A lower bound worked in full for H₂CAlH, (4e, 4o)

The model geometry is planar C2v, with these bond lengths in Å: Al–C 1.79; C–H1, C–H2 1.09; Al–H3 1.57. Angles: C–Al–H3 180°, H1–C–Al 123°. H is the Coulomb Hamiltonian of 4 electrons in the 4 natural orbitals of a ¹A₁ CASSCF/cc-pVDZ solution, with 9 inner orbitals (6 a₁, 2 b₁, 1 b₂) kept full.

Orbitals (C2v labels; main atomic weights):
1 (a₁): σ(C–H); H1/H2 1s 44%, C 2p 30%
2 (b₂): σ(C–H); C 2p 56%, H1/H2 1s 43%
3 (a₁): σ*(C–H); H1/H2 1s 52%, C 2s 28%
4 (b₂): σ*(C–H); H1/H2 1s 55%, C 2p 41%

With E_pq = Σ_σ a†_pσ a_qσ, and leaving out the constant energy of the nuclei and inner orbitals, H = Σ h_pq E_pq + ½ Σ (pq|rs)(E_pq E_rs − δ_qr E_ps). The integrals below, rounded to whole millihartrees (mEh), define this finite model, whose lower bounds say nothing about the continuum. Those not related to them by permutation symmetry are zero.
h₁₁ = −2167, h₂₂ = −1941, h₃₃ = −1251, h₄₄ = −1176, h₁₃ = −233, h₂₄ = 169
(11|11) = 584, (22|22) = 515, (33|33) = 595, (44|44) = 583, (11|22) = 516, (11|33) = 570, (11|44) = 525, (22|33) = 513, (22|44) = 526, (33|44) = 548
(12|12) = 133, (13|13) = 121, (14|14) = 49, (23|23) = 66, (24|24) = 116, (34|34) = 130
(11|13) = 90, (11|24) = −45, (12|14) = 26, (12|23) = −49, (12|34) = −121, (13|22) = 47, (13|24) = −93, (13|33) = 86, (13|44) = 66, (14|23) = −54, (14|34) = −35, (22|24) = −53, (23|34) = 58, (24|33) = −38, (24|44) = −82

Enclose its lowest singlet energy E by a trial state and a certificate short enough to check.

Energy bounds are rounded outwards (lower ones down, upper ones up), and floors on eigenvalues and the certificate's constant are rounded down. Gaps come from the printed energies.

The determinant Φ with occupations |2200⟩ has E₀ = 2h₁₁ + 2h₂₂ + (11|11) + (22|22) + 4(11|22) − 2(12|12) = −5319. These orthogonal functions have its spin:
E₃₁E₄₂Φ, with squared norm 4 and coupling to Φ 4(13|24) − 2(14|23) = −264
E₃₁²Φ/2, with coupling to Φ (13|13) = 121, lies −2h₁₁ + 2h₃₃ − (11|11) + (33|33) − 4(11|22) + 4(22|33) + 2(12|12) − 2(23|23) = 1965 above it
E₄₂²Φ/2, with coupling to Φ (24|24) = 116
E₃₂²Φ/2, with coupling to Φ (23|23) = 66
E₄₁²Φ/2, with coupling to Φ (14|14) = 49
On Φ and these, H − E₀ has the lower triangle [0; −264, 8120; 121, −130, 1965; 116, −130, 0, 1802; 66, 350, 133, 130, 1700; 49, 350, 130, 133, 0, 2055]. The coefficients 1, 0.03, −0.05, −0.06, −0.04, −0.02 give E ≤ −5319 − 25.5171/1.0117 ≤ −5344.22. Full CI, which is numerically exact, gives E ≤ −5351.580, so the correlation energy E₀ − E is 32.580 mEh.

On 4 electrons, H is a sum over pairs of K = (h + h′)/3 + v, where h and h′ act on the pair's two electrons and v is their repulsion. A singlet has on average 3 singlet and 3 triplet pairs. Each costs at least K's lowest eigenvalue for its spin (the D condition). The normalized pair 11 has 2×(−2167)/3 + 584 = −860.7, and 12 has (−2167 − 1941)/3 + 516 ± 133. Here are K's blocks, as rounded lower triangles, each with a floor on its eigenvalues that was proved by exact elimination.
Singlet 11, 13, 22, 24, 33, 44: [−860.7; 17.4, −448.3; 133.0, −69.3, −779.0; 36.8, −175.0, 4.7, −397.0; 121.0, 11.8, 66.0, 82.0, −239.0; 49.0, −49.5, 116.0, −36.3, 130.0, −201.0] ≥ −973.3
Singlet 12, 14, 23, 34: [−720.3; 37.3, −540.3; −79.7, −214.0, −485.0; −147.0, −46.7, 76.3, −131.0] ≥ −773.2
Triplet 12, 14, 23, 34: [−986.3; −14.7, −638.3; −18.3, −28.0, −617.0; −39.0, 23.3, 39.7, −391.0] ≥ −990.2
Triplet 13, 24: [−690.3; −67.0, −629.0] ≥ −733.4
So E ≥ −3×973.3 − 3×990.2 = −5890.5, a gap of 1654% of the correlation energy.

Holes give the Q condition. The full shell has the Fock elements F₁₁ = −2167 + 584 + 2×516 − 133 + 2×570 − 121 + 2×525 − 49 = 1336, F₂₂ = −1941 + 515 + 2×516 − 133 + 2×513 − 66 + 2×526 − 116 = 1369, F₃₃ = −1251 + 595 + 2×570 − 121 + 2×513 − 66 + 2×548 − 130 = 2289, F₄₄ = −1176 + 583 + 2×525 − 49 + 2×526 − 116 + 2×548 − 130 = 2310, F₁₃ = 253 and F₂₄ = −216, and the energy tr(h + F) = 769. Its 4 holes have −F for h and the same repulsion, and form 3 singlet and 3 triplet pairs.
Singlet 11, 13, 22, 24, 33, 44: [−306.7; 8.0, −517.3; 133.0, −69.3, −397.7; 36.8, −175.0, 26.9, −584.3; 121.0, 2.4, 66.0, 82.0, −931.0; 49.0, −49.5, 116.0, −14.1, 130.0, −957.0] ≥ −1095.1
Singlet 12, 14, 23, 34: [−252.7; 53.0, −641.3; −86.3, −214.0, −640.3; −147.0, −53.3, 92.0, −855.0] ≥ −911.0
Triplet 12, 14, 23, 34: [−518.7; 1.0, −739.3; −11.7, −28.0, −772.3; −39.0, 16.7, 24.0, −1115.0] ≥ −1120.1
Triplet 13, 24: [−759.3; −67.0, −816.3] ≥ −860.7
So E ≥ 769 − 3×1095.1 − 3×1120.1 = −5876.6, a gap of 1611%.

Subtracting squares first does better. Let γ_pq = ⟨E_pq⟩ and Γ_pq,rs = Σ_στ ⟨a†_pσ a†_qτ a_sτ a_rσ⟩ = Γ_qp,sr = Γ_rs,pq in a real state, so that ⟨H⟩ = Σ h_pq γ_pq + ½ Σ (pr|qs) Γ_pq,rs. ‖B‖² is ⟨B†B⟩ summed over any spin components, P†_pq = a†_p↑a†_q↓ + a†_q↑a†_p↓ (one term if p = q), and σ_pq = a†_p σ a_q with Pauli's matrices.
s₁ = ‖P†₁₂ − 0.36P†₂₃ + 0.19P†₁₄ − 0.1P†₃₄‖² = 2.3514 − 1.0361γ₁₁ − 1.1296γ₂₂ − 0.1396γ₃₃ − 0.0461γ₄₄ + 0.758γ₁₃ − 0.452γ₂₄ + Γ₁₂,₁₂ + Γ₁₂,₂₁ + 0.0361Γ₁₄,₁₄ + 0.0361Γ₁₄,₄₁ + 0.1296Γ₂₃,₂₃ + 0.1296Γ₂₃,₃₂ + 0.01Γ₃₄,₃₄ + 0.01Γ₃₄,₄₃ + 0.38Γ₁₂,₁₄ − 0.72Γ₁₂,₂₃ − 0.72Γ₁₂,₃₂ − 0.2Γ₁₂,₃₄ + 0.38Γ₁₂,₄₁ − 0.2Γ₁₂,₄₃ − 0.1368Γ₁₄,₂₃ − 0.1368Γ₁₄,₃₂ − 0.038Γ₁₄,₃₄ − 0.038Γ₁₄,₄₃ + 0.072Γ₂₃,₃₄ + 0.072Γ₂₃,₄₃
s₂ = ‖P†₂₂ + 0.78P†₁₁ + 0.09P†₃₃ + 0.09P†₄₄‖² = 1.6246 − 0.6084γ₁₁ − γ₂₂ − 0.0081γ₃₃ − 0.0081γ₄₄ + 0.3042Γ₁₁,₁₁ + 0.5Γ₂₂,₂₂ + 0.00405Γ₃₃,₃₃ + 0.00405Γ₄₄,₄₄ + 0.78Γ₁₁,₂₂ + 0.0702Γ₁₁,₃₃ + 0.0702Γ₁₁,₄₄ + 0.09Γ₂₂,₃₃ + 0.09Γ₂₂,₄₄ + 0.0081Γ₃₃,₄₄
s₃ = ‖E₃₄ − 0.98E₁₂ + 0.29E₂₃‖² = 0.9604γ₂₂ + 0.0841γ₃₃ + γ₄₄ + 0.9604Γ₁₂,₂₁ + 0.0841Γ₂₃,₃₂ + Γ₃₄,₄₃ − 0.5684Γ₁₃,₂₂ − 1.96Γ₁₄,₂₃ + 0.58Γ₂₄,₃₃
s₄ = ‖E₁₃ − 0.88E₂₄ + 0.13E₃₁ − 0.13E₄₂‖² = 0.0169γ₁₁ + 0.0169γ₂₂ + γ₃₃ + 0.7744γ₄₄ + 1.0169Γ₁₃,₃₁ + 0.7913Γ₂₄,₄₂ + 0.26Γ₁₁,₃₃ − 0.4888Γ₁₂,₃₄ − 1.7938Γ₁₄,₃₂ + 0.2288Γ₂₂,₄₄
s₅ = ‖σ₃₄ − 0.99σ₁₂ + 0.81σ₄₃ − 0.52σ₂₁‖² = 0.8112γ₁₁ + 2.9403γ₂₂ + 1.9683γ₃₃ + 3γ₄₄ − 2.501Γ₁₂,₁₂ − 1.2505Γ₁₂,₂₁ − 3.3122Γ₃₄,₃₄ − 1.6561Γ₃₄,₄₃ − 3.0888Γ₁₁,₂₂ + 2.6438Γ₁₃,₂₄ + 5.2876Γ₁₃,₄₂ + 2.8224Γ₁₄,₂₃ + 5.6448Γ₁₄,₃₂ − 4.86Γ₃₃,₄₄
s₆ = ‖P†₂₄ + 0.82P†₁₁ − 0.15P†₁₃‖² = 2.7174 − 0.6949γ₁₁ − γ₂₂ − 0.0225γ₃₃ − γ₄₄ + 0.246γ₁₃ + 0.3362Γ₁₁,₁₁ + 0.0225Γ₁₃,₁₃ + 0.0225Γ₁₃,₃₁ + Γ₂₄,₂₄ + Γ₂₄,₄₂ − 0.246Γ₁₁,₁₃ + 1.64Γ₁₁,₂₄ − 0.3Γ₁₃,₂₄ − 0.3Γ₁₃,₄₂
s₇ = ‖P†₁₃ − 0.99P†₂₄ − 0.64P†₂₂‖² = 4.3698 − γ₁₁ − 1.3897γ₂₂ − γ₃₃ − 0.9801γ₄₄ − 1.2672γ₂₄ + Γ₁₃,₁₃ + Γ₁₃,₃₁ + 0.2048Γ₂₂,₂₂ + 0.9801Γ₂₄,₂₄ + 0.9801Γ₂₄,₄₂ − 1.28Γ₁₃,₂₂ − 1.98Γ₁₃,₂₄ − 1.98Γ₁₃,₄₂ + 1.2672Γ₂₂,₂₄
s₈ = ‖E₂₃ − 0.98E₁₄ + 0.06E₃₂ − 0.05E₄₁‖² = 0.0025γ₁₁ + 0.0036γ₂₂ + γ₃₃ + 0.9604γ₄₄ + 0.9629Γ₁₄,₄₁ + 1.0036Γ₂₃,₃₂ + 0.098Γ₁₁,₄₄ − 0.2176Γ₁₂,₄₃ − 1.966Γ₁₃,₄₂ + 0.12Γ₂₂,₃₃
s₉ = ‖σ₁₃ − 0.8σ₂₄ − 0.1σ₃₁ + 0.09σ₄₂‖² = 0.03γ₁₁ + 0.0243γ₂₂ + 3γ₃₃ + 1.92γ₄₄ − 2.02Γ₁₃,₁₃ − 1.01Γ₁₃,₃₁ − 1.2962Γ₂₄,₂₄ − 0.6481Γ₂₄,₄₂ + 0.6Γ₁₁,₃₃ − 0.34Γ₁₂,₃₄ − 0.68Γ₁₂,₄₃ + 3.236Γ₁₄,₂₃ + 1.618Γ₁₄,₃₂ + 0.432Γ₂₂,₄₄
s₁₀ = ‖E₂₄ + 0.88E₁₃ + 0.01E₄₂‖² = 0.0001γ₂₂ + 0.7744γ₃₃ + γ₄₄ + 0.7744Γ₁₃,₃₁ + 1.0001Γ₂₄,₄₂ + 0.0176Γ₁₂,₃₄ + 1.76Γ₁₄,₃₂ + 0.02Γ₂₂,₄₄

In ⟨H⟩ − 124s₁ − 219s₂ − 96.1s₃ − 253s₄ − 13s₅ − 28s₆ − 29.7s₇ − 173s₈ − 29s₉ − 18.8s₁₀, these coefficients change:
constant: −2.3514×124 − 1.6246×219 − 2.7174×28 − 4.3698×29.7 ≥ −853.24
γ₁₁: −2167 + 1.0361×124 + 0.6084×219 − 0.0169×253 − 0.8112×13 + 0.6949×28 + 29.7 − 0.0025×173 − 0.03×29 ≈ −1872.25
γ₂₂: −1941 + 1.1296×124 + 219 − 0.9604×96.1 − 0.0169×253 − 2.9403×13 + 28 + 1.3897×29.7 − 0.0036×173 − 0.0243×29 − 0.0001×18.8 ≈ −1648.78
γ₃₃: −1251 + 0.1396×124 + 0.0081×219 − 0.0841×96.1 − 253 − 1.9683×13 + 0.0225×28 + 29.7 − 173 − 3×29 − 0.7744×18.8 ≈ −1762.81
γ₄₄: −1176 + 0.0461×124 + 0.0081×219 − 96.1 − 0.7744×253 − 3×13 + 28 + 0.9801×29.7 − 0.9604×173 − 1.92×29 − 18.8 ≈ −1683.05
γ₁₃: −466 − 0.758×124 − 0.246×28 = −566.88
γ₂₄: 338 + 0.452×124 + 1.2672×29.7 ≈ 431.68
Γ₁₁,₁₁: 292 − 0.3042×219 − 0.3362×28 ≈ 215.97
Γ₁₂,₁₂: 516 − 124 + 2.501×13 ≈ 424.51
Γ₁₂,₂₁: 133 − 124 − 0.9604×96.1 + 1.2505×13 ≈ −67.04
Γ₁₃,₁₃: 570 − 0.0225×28 − 29.7 + 2.02×29 = 598.25
Γ₁₃,₃₁: 121 − 1.0169×253 − 0.0225×28 − 29.7 + 1.01×29 − 0.7744×18.8 ≈ −151.87
Γ₁₄,₁₄: 525 − 0.0361×124 ≈ 520.52
Γ₁₄,₄₁: 49 − 0.0361×124 − 0.9629×173 ≈ −122.06
Γ₂₂,₂₂: 257.5 − 0.5×219 − 0.2048×29.7 ≈ 141.92
Γ₂₃,₂₃: 513 − 0.1296×124 ≈ 496.93
Γ₂₃,₃₂: 66 − 0.1296×124 − 0.0841×96.1 − 1.0036×173 ≈ −131.78
Γ₂₄,₂₄: 526 − 28 − 0.9801×29.7 + 1.2962×29 ≈ 506.48
Γ₂₄,₄₂: 116 − 0.7913×253 − 28 − 0.9801×29.7 + 0.6481×29 − 1.0001×18.8 ≈ −141.31
Γ₃₃,₃₃: 297.5 − 0.00405×219 ≈ 296.61
Γ₃₄,₃₄: 548 − 0.01×124 + 3.3122×13 ≈ 589.82
Γ₃₄,₄₃: 130 − 0.01×124 − 96.1 + 1.6561×13 ≈ 54.19
Γ₄₄,₄₄: 291.5 − 0.00405×219 ≈ 290.61
Γ₁₁,₁₃: 180 + 0.246×28 ≈ 186.89
Γ₁₁,₂₂: 133 − 0.78×219 + 3.0888×13 ≈ 2.33
Γ₁₁,₂₄: 52 − 1.64×28 = 6.08
Γ₁₁,₃₃: 121 − 0.0702×219 − 0.26×253 − 0.6×29 ≈ 22.45
Γ₁₁,₄₄: 49 − 0.0702×219 − 0.098×173 ≈ 16.67
Γ₁₂,₁₄: −90 − 0.38×124 = −137.12
Γ₁₂,₂₃: −98 + 0.72×124 = −8.72
Γ₁₂,₃₂: 94 + 0.72×124 = 183.28
Γ₁₂,₃₄: −186 + 0.2×124 + 0.4888×253 + 0.34×29 − 0.0176×18.8 ≈ −28
Γ₁₂,₄₁: 52 − 0.38×124 = 4.88
Γ₁₂,₄₃: −108 + 0.2×124 + 0.2176×173 + 0.68×29 ≈ −25.84
Γ₁₃,₂₂: −98 + 0.5684×96.1 + 1.28×29.7 ≈ −5.36
Γ₁₃,₂₄: −242 − 2.6438×13 + 0.3×28 + 1.98×29.7 ≈ −209.16
Γ₁₃,₄₂: −108 − 5.2876×13 + 0.3×28 + 1.98×29.7 + 1.966×173 ≈ 230.59
Γ₁₄,₂₃: −242 + 0.1368×124 + 1.96×96.1 − 2.8224×13 − 3.236×29 ≈ −167.22
Γ₁₄,₃₂: −186 + 0.1368×124 + 1.7938×253 − 5.6448×13 − 1.618×29 − 1.76×18.8 ≈ 131.4
Γ₁₄,₃₄: 132 + 0.038×124 ≈ 136.71
Γ₁₄,₄₃: −70 + 0.038×124 ≈ −65.29
Γ₂₂,₂₄: −106 − 1.2672×29.7 ≈ −143.64
Γ₂₂,₃₃: 66 − 0.09×219 − 0.12×173 = 25.53
Γ₂₂,₄₄: 116 − 0.09×219 − 0.2288×253 − 0.432×29 − 0.02×18.8 ≈ 25.5
Γ₂₃,₃₄: 116 − 0.072×124 ≈ 107.07
Γ₂₃,₄₃: −76 − 0.072×124 ≈ −84.93
Γ₂₄,₃₃: 116 − 0.58×96.1 ≈ 60.26
Γ₃₃,₄₄: 130 − 0.0081×219 + 4.86×13 ≈ 191.41
Sharing each, unrounded, among its equal moments gives new integrals, and a new K.
Singlet 11, 13, 22, 24, 33, 44: [−816.23; −1.47, −765.31; 2.33, −3.79, −815.35; 4.30, 10.71, 0.18, −745.44; 22.45, −11.99, 25.53, 42.61, −581.98; 16.67, −49.50, 25.50, −14.22, 191.41, −540.81] ≥ −818.52
Singlet 12, 14, 23, 34: [−816.20; 5.83, −786.64; −7.20, −17.91, −772.04; −26.92, −58.77, 83.02, −504.61] ≥ −818.54
Triplet 12, 14, 23, 34: [−682.13; 0.95, −542.52; −1.52, −149.31, −508.49; −1.08, 6.52, 24.05, −612.99] ≥ −682.16
Triplet 13, 24: [−461.56; −219.87, −462.82] ≥ −682.07
So E ≥ −853.24 − 3×818.54 − 3×682.16 = −5355.34, a gap of 12%, and with the short trial state −5355.34 ≤ E ≤ −5344.22.

What each square buys, with the weights optimized afresh each time:
square | E ≥ with those up to it | E ≥ with all but it
s₁ | −5655 | −5441.0
s₂ | −5469.0 | −5621
s₃ | −5408.7 | −5402.4
s₄ | −5392.4 | −5392.0
s₅ | −5379.4 | −5374.7
s₆ | −5370.1 | −5363.1
s₇ | −5364.0 | −5363.6
s₈ | −5360.1 | −5361.4
s₉ | −5355.5 | −5360.1
s₁₀ | −5355.1 | −5355.5

A semidefinite program over all squares of aa, a†a† and a†a (DQG) certifies −5352.368 (a gap of 2.4%, in 0.04 s). Adding T1 and T2′, the sums of two squares of cubic operators whose three-electron terms cancel, gives −5351.582 (within 0.002 mEh).